The one-dimensional soft-Coulomb model of H₄

Four electrons on a continuous line repel by w(r) = 1/√(r² + 0.5625), in atomic units. Fixed nuclei of charges 1, 1, 1 and 1 at x = −4.5, −1.5, 1.5 and 4.5 attract each with v(x) = −1/√((x + 4.5)² + 0.5625) − 1/√((x + 1.5)² + 0.5625) − 1/√((x − 1.5)² + 0.5625) − 1/√((x − 4.5)² + 0.5625). E is the lowest singlet, and E′ the lowest triplet. Nuclear repulsion is not included.

Bounds, including those on v and orbital energies, are rounded outwards (lower ones down, upper ones up). Gaps come from the printed numbers.

Cutting the line at ±13 with Neumann conditions can only lower E, and v ≥ −0.330 outside. With one, two, three or four electrons out there, their repulsion dropped and the rest bounded as below, the energy is at least −4.215 − 0.330 = −4.545, −3.212 − 2 × 0.330 = −3.872, −1.804 − 3 × 0.330 = −2.794 or −4 × 0.330 = −1.320. So a lower bound for |x| < 13 holds on the whole line, up to −4.545.

At the nuclei, v(1.5) = −1/√36.5625 − 1/√9.5625 − 4/3 − 1/√9.5625 = −2.145 and v(4.5) = −1/√81.5625 − 1/√36.5625 − 1/√9.5625 − 4/3 = −1.933. Inside the cuts, orbitals 1 to 4 have energies of at least −1.804, −1.659, −1.471, −1.365. Dropping w gives E ≥ −2 × 1.804 − 2 × 1.659 = −6.926.

A preliminary trial state gives E ≤ −4.85. Bazley's inequality w ≥ P[P(w + c)⁻¹P]⁻¹P − c holds for any projection P and shift c > 0. If P keeps the orbital products with energy under the cutoff −4.85 + 6c, all others stay at or above −4.85, and a finite matrix gives the bound. Projected singly, the pairs in the orbitals (1,1,2,2), even or odd under exchange, would trade means for harmonic means:
pair | number | ⟨w⟩ | 1/⟨1/(w + 0.05)⟩ − 0.05
(1,1) even | 1 | 0.627 | 0.457
(1,2) odd | 3 | 0.506 − 0.205 ≈ 0.301 | 0.257
(1,2) even | 1 | 0.506 + 0.205 ≈ 0.711 | 0.528
(2,2) even | 1 | 0.495 | 0.310
First order is about −6.926 + 0.627 + 3 × 0.301 + 0.711 + 0.495 ≈ −4.190. The cutoff −4.55 keeps 288 singlets and gives −4.876. The best trial state's main configurations in the first eight orbitals have these uncertified weights.
orbitals | energy | in that matrix's lowest state | in the best trial state
(1,1,2,2) | −2 × 1.804 − 2 × 1.659 = −6.926 | 0.2553 | 0.2466
(1,2,2,3) | −1.804 − 2 × 1.659 − 1.471 = −6.593 | 0.1979 | 0.1958
(1,1,2,4) | −2 × 1.804 − 1.659 − 1.365 = −6.632 | 0.1983 | 0.1946
(1,1,3,3) | −2 × 1.804 − 2 × 1.471 = −6.550 | 0.1038 | 0.1046
(1,2,3,4) | −1.804 − 1.659 − 1.471 − 1.365 = −6.299 | 0.0656 | 0.0664
(2,2,4,4) | −2 × 1.659 − 2 × 1.365 = −6.048 | 0.0285 | 0.0307
(1,3,4,4) | −1.804 − 1.471 − 2 × 1.365 = −6.005 | 0.0192 | 0.0212
all others | – | 0.1314 | 0.1401

Rayleigh–Ritz with walls at ±13 gives upper bounds, and gaps are relative to w's effect, 2.06.
c | cutoff | Neumann states | lower | upper | gap | time
0.05 | −4.55 | 288 | −4.8751 | −4.8662 | 0.43% | 0.19 s
0.2 | −3.65 | 892 | −4.8715 | −4.8683 | 0.16% | 0.67 s
So −4.8715 ≤ E ≤ −4.8683. Removing electrons in turn (the least spin is lowest, by Lieb–Mattis) leaves H₄⁺ in [−4.21438, −4.21374], costing 0.65392 to 0.65776, then H₄²⁺ in [−3.21154, −3.21153], costing 1.00220 to 1.00285, then H₄³⁺ in [−1.80387, −1.80386], costing 1.40766 to 1.40768.

The same method encloses the other state.
state | bound without w (inside the cuts) | main orbitals and weight | lower | upper | minus E
lowest triplet | −6.738 | (1,1,2,3), 40% | −4.8359 | −4.8324 | [0.0324, 0.0391]

Moving the four nuclei gives:
spacings | nuclear repulsion | that plus E | E′ − E
2, 2, 2 | 3w(2) + 2w(4) + w(6) = 2.0613 | [−3.6259, −3.6164] | [0.1207, 0.1442]
2.5, 2.5, 2.5 | 3w(2.5) + 2w(5) + w(7.5) = 1.6776 | [−3.5342, −3.5266] | [0.0622, 0.0818]
3, 3, 3 | 3w(3) + 2w(6) + w(9) = 1.41163 | [−3.4599, −3.4566] | [0.0324, 0.0391]
3.5, 3.5, 3.5 | 3w(3.5) + 2w(7) + w(10.5) = 1.2172 | [−3.4200, −3.4171] | [0.0127, 0.0191]
4.5, 4.5, 4.5 | 3w(4.5) + 2w(9) + w(13.5) = 0.9530 | [−3.39598, −3.39521] | [0.00162, 0.00349]
The total rises at each step outwards.